Counting the levels of NBe¹⁰⁺ under −32/9 at R = 6

An electron in ℝ³ has H = −½Δ − 7/r_A − 4/r_B in atomic units, with A and B fixed 6 apart. How many states, not counting spin, lie below E = −32/9?

Intervals for energies are rounded outwards (lower ends down, upper ends up). The percentage comes from the printed numbers.

The united atom, of charge 11, has n < 33/8 there, or 1 + 4 + 9 + 16 = 30 states. Separate atoms, each shifted by the other charge over R, have 1 + 4 = 5 on A under −26/9 and 1 on B under −43/18. The classical phase space holds 10.3. None of this is a proof.

With ξ = (r_A+r_B)/6, η = (r_B−r_A)/6 and axial angular momentum ±m, 2r_Ar_B(H + 32/9) splits into
X = −∂(ξ²−1)∂ + m²/(ξ²−1) + 64(ξ²−1) − 66ξ and Y = −∂(1−η²)∂ + m²/(1−η²) + 64(1−η²) − 18η.
Its positive prefactor keeps the number of negative directions, so each pair of eigenvalues with αᵢ + βⱼ < 0 is one level under −32/9, whose united-atom name has l = j+m and n = i+l+1. On Laguerre and Legendre series X and Y are diagonal plus squares. Dropping all squares gives αᵢ ≥ 16(2i+m+1) − m²/4 − 78.890625 and βⱼ ≥ l(l+1) − 18. Keeping the squares among the first N and L coefficients raises these floors, and setting the other coefficients to zero gives ceilings. That brackets the number of levels at each m:
N | L | m=0 | m=1 | m≥2 | states | time
0 | 0 | 0–20 | 0–12 | 0–11 | 0–66 | 1 ms
2 | 3 | 3–16 | 1–9 | 0–5 | 5–44 | 4 ms
3 | 5 | 4–12 | 1–6 | 0–1 | 6–26 | 4 ms
4 | 7 | 4–8 | 1–2 | 0 | 6–12 | 4 ms
5 | 9 | 4–5 | 1 | 0 | 6–7 | 4 ms
6 | 12 | 5 | 1 | 0 | 7 | 6 ms

Here are the eigenvalues, each certified to a unit in its last place, and the last β with which each α has a negative sum. All of them grow with m, so the first empty m ends the list.
m = 0: α = −53.5, −25.6, 6.6, …; β = −1.9, 28.3, 31.7, 53.1, 55.8, …. −53.5 pairs up to 53.1 (1sσ to 4fσ); −25.6 pairs up to −1.9 (2sσ).
m = 1: α = −40.7, −10.5, …; β = 14.3, 42.1, …. −40.7 pairs up to 14.3 (2pπ).
m = 2: α = −27.7, …; β = 30.4, …. No sum is negative.
That makes exactly 5 + 2×(1) = 7 states.

Compared with the united atom, 14 levels have risen above −32/9. The last level in is 4fσ, in [−3.583, −3.582], and the first out is 3dπ, in [−3.461, −3.460]. Phase space was 47% too high.

At R = 3, X's last terms become 16(ξ²−1) − 33ξ, and Y's 16(1−η²) − 9η.
m = 0: α = −28.94, −16.67, −0.09, 19.69, …; β = −0.88, 12.93, 14.57, 21.52, 28.71, 38.51, …. −28.94 pairs up to 28.71 (1sσ to 5gσ); −16.67 pairs up to 14.57 (2sσ to 4dσ); −0.09 pairs up to −0.88 (3sσ).
m = 1: α = −24.2, −9.4, 9.0, …; β = 7.3, 17.7, 21.3, 29.1, …. −24.2 pairs up to 21.3 (2pπ to 4fπ); −9.4 pairs up to 7.3 (3pπ).
m = 2: α = −19.0, −2.1, …; β = 15.5, 23.6, …. −19.0 pairs up to 15.5 (3dδ).
m = 3: α = −13.6, …; β = 23.9, …. No sum is negative.
That makes exactly 9 + 2×(4 + 1) = 19 states. From R = 6, the list gains 3dδ, 3dπ, 3pπ, 3pσ, 3sσ, 4fπ, 4dσ and 5gσ.

At R = 12, X's last terms become 256(ξ²−1) − 132ξ, and Y's 256(1−η²) − 36η.
m = 0: α = −103.3, −43.5, 20.5, …; β = −3.9, 58.3, 65.8, 116.1, …. −103.3 pairs up to 65.8 (1sσ to 3dσ); −43.5 pairs up to −3.9 (2sσ).
m = 1: α = −74.5, −12.5, …; β = 28.3, 88.3, …. −74.5 pairs up to 28.3 (2pπ).
m = 2: α = −45.5, …; β = 60.4, …. No sum is negative.
That makes exactly 4 + 2×(1) = 6 states. From R = 6, the list loses 4fσ.